A spin-1 Coulomb problem with spin–orbit coupling along one axis, in a Zeeman field

In effective atomic units, H = ½p² + 0.2S_yp_z − 0.05S_z − 1/r, with spin-1 matrices S. Enclose E, the second level with L_z = m = 0 and even parity under z → −z combined with 2S_z² − 1, in the 3D continuum.

Bounds, including intermediate ones, are rounded outwards (lower ones down, upper ones up), and each ε up to which W ≥ 0 is proved is rounded down. Gaps and percentages come from the printed numbers.

Without the attraction, H₀ has the lowest band ½p² − √((0.2p_z)² + 0.05²). At its minimum the spin lies along the field, and the energy is E₀ = −0.05.

Giving 0.415p² to the attraction puts its second level in this sector, n = 1, at −0.5/0.83. Then the band of H₀ − 0.415p² starts at −0.2²/0.34 − 0.17·0.05²/0.08 ≥ −0.1230. Together, E ≥ −0.7255.

To prove E ≥ ε, show that H − ε has at most one negative eigenvalue. For a share t of the kinetic energy, write H − ε = [t(p² + λ²)/2 − 1/r] + W. The bracket is diagonal in the Sturmians, which are Coulomb functions with the common exponent λ and ⟨1/r⟩ = 1. Its entries are tλn − 1, with n = radial nodes + ℓ + 1, so only the first few are negative. If W ≥ 0, then W ≥ WP(PWP)⁻¹PW for any projector P (Aronszajn), and with P on a few Sturmians that leaves a finite matrix. For one function φ, with w = ⟨s, Wφ⟩ on each Sturmian s, the determinant changes sign, so that one negative eigenvalue is lifted, if ⟨φ, Wφ⟩ + Σw²/(tλn − 1) < 0. Sturmians left out of a table have w = 0.

Take t = 0.66, λ = 1.1 and ε = −0.474. Then the band of H₀ − 0.33p² starts at −0.2²/0.68 − 0.34·0.05²/0.08 ≥ −0.06945. That is at least ε + tλ²/2 = −0.0747, so W ≥ 0. For the single Sturmian φ with nℓ, spin = 1s, −1,
  Wφ = [0.374/r − 0.131 + 0.2S_yp_z − 0.05S_z]φ.
The table has each operator's element between s and φ at λ = 1. By scaling, w is their sum with the weights −0.131/1.1 ≈ −0.11909, 0.2 and −0.05/1.1 ≈ −0.045455, plus 0.374 for s = φ.
s (nℓ, spin) | overlap | S_yp_z | S_z | w | tλn − 1 | w²/(tλn − 1)
1s, −1 | 1 | 0 | −1 | 0.3004 | −0.274 | −0.3293
2s, −1 | −√2/2 | 0 | √2/2 | 0.05207 | 0.452 | 0.005998
2p, 0 | 0 | 1/2 | 0 | 0.1000 | 0.452 | 0.02212
The last column and ⟨φ, Wφ⟩ = 0.3004 add up to −7.8e-4 < 0. That lifts one of the two negative eigenvalues, so E ≥ −0.474.

A mixture φ = Σ c·s does better, at t = 0.74, λ = 1 and ε = −0.461. Then the band of H₀ − 0.37p² starts at −0.2²/0.52 − 0.26·0.05²/0.08 ≥ −0.08505. That covers ε + tλ²/2 = −0.091. With ⟨X⟩ for ⟨s, Xφ⟩ at λ = 1,
  w = ⟨s, Wφ⟩ = 0.26·n·c − 0.039⟨1⟩ + 0.2⟨S_yp_z⟩ − 0.05⟨S_z⟩.
s (nℓ, spin) | c | ⟨1⟩ | ⟨S_yp_z⟩ | ⟨S_z⟩ | w | tλn − 1 | w²/(tλn − 1)
1s, +1 | 1 | 1.000 | 0.5000 | 1.000 | 0.2710 | −0.26 | −0.2825
1s, −1 | 10 | 10.00 | −0.5000 | −10.00 | 2.610 | −0.26 | −26.20
2s, +1 | 0 | −0.7071 | 0 | −0.7071 | 0.06293 | 0.48 | 0.0083
2s, −1 | 0 | −7.071 | 0 | 7.071 | −0.07778 | 0.48 | 0.013
2p, 0 | −1 | −2.000 | 4.500 | 0 | 0.4580 | 0.48 | 0.4370
3s, +1 | 0 | 0 | −0.2887 | 0 | −0.05774 | 1.22 | 0.0027
3s, −1 | 0 | 0 | 0.2887 | 0 | 0.05774 | 1.22 | 0.0027
3p, 0 | 0 | 1.000 | 0 | 0 | −0.03900 | 1.22 | 0.0012
3d, +1 | 0 | 0 | −0.8165 | 0 | −0.1633 | 1.22 | 0.022
3d, −1 | 0 | 0 | 0.8165 | 0 | 0.1633 | 1.22 | 0.022
Here Σ cw = 25.91 and the last column sums to −25.97. Their total is negative, so E ≥ −0.461.

Now P takes all Sturmians with n ≤ N. The upper bound is Rayleigh–Ritz's in the same shells, with its own λ, and both are checked in interval arithmetic.
N | functions | λ | t | lower | upper | gap/binding | seconds, given λ
1 | 2 | 1 | 0.75 | −0.4646 | −0.450 | 0.036 | 0.009
2 | 5 | 0.95 | 0.79 | −0.460224 | −0.45980 | 0.0010 | 0.01
3 | 10 | 0.95 | 0.79 | −0.4601327 | −0.4601229 | 2.4e-5 | 0.009
5 | 24 | 0.95 | 0.79 | −0.4601308633 | −0.4601308602 | 7.6e-9 | 0.01
The binding energy obeys 0.4101308602 ≤ E₀ − E ≤ 0.4101308633, and relative gaps use its lower end. The earlier lower bounds fall short of the best upper one by 65% (shared kinetic energy), 3.4% (one-function projection) and 0.21% (mixture).

At N = 3 and λ = 0.95, a small t leaves more Sturmians with tλn < 1, and a large t makes W ≥ 0 fail sooner:
t | 1/(tλ) | W ≥ 0 is proved up to ε = | lower
0.08 | 13.2 | −0.0861 | none found
0.2 | 5.26 | −0.1403 | none found
0.4 | 2.63 | −0.2326 | −0.460165
0.79 | 1.33 | −0.4583 | −0.4601327
0.89 | 1.18 | −0.5869 | −0.587

The best Ritz function's moments (uncertified) are ⟨1/r⟩ ≈ 0.997, ⟨r⟩ ≈ 1.51, ⟨S_yp_z⟩ ≈ −0.0913 and ⟨S_z⟩ ≈ −0.954. The weights of ℓ = 0, 1 and 2 are 0.9795, 0.0200 and 4.9e-4.

Other levels, bounded the same way:
sector | level | lower | upper | level − E ≥ | ≤
m = 0, odd parity | 1 | −0.52021 | −0.52019 | −0.06008 | −0.06005
m = 1, even parity | 1 | −0.18236 | −0.18235 | 0.27777 | 0.27779
m = 1, odd parity | 1 | −0.15015 | −0.15014 | 0.30998 | 0.31000
m = 0, even parity | 1 | −0.56011 | −0.56010 | −0.09998 | −0.09996

Varying the Zeeman field:
Zeeman field | E₀ | binding at least | at most
0 | −0.02 | 0.47999 | 0.48001
0.025 | −0.02781 | 0.45575 | 0.45577
0.05 | −0.05 | 0.41013 | 0.41014
0.1 | −0.1 | 0.31214 | 0.31215
0.2 | −0.2 | 0.13118 | 0.13119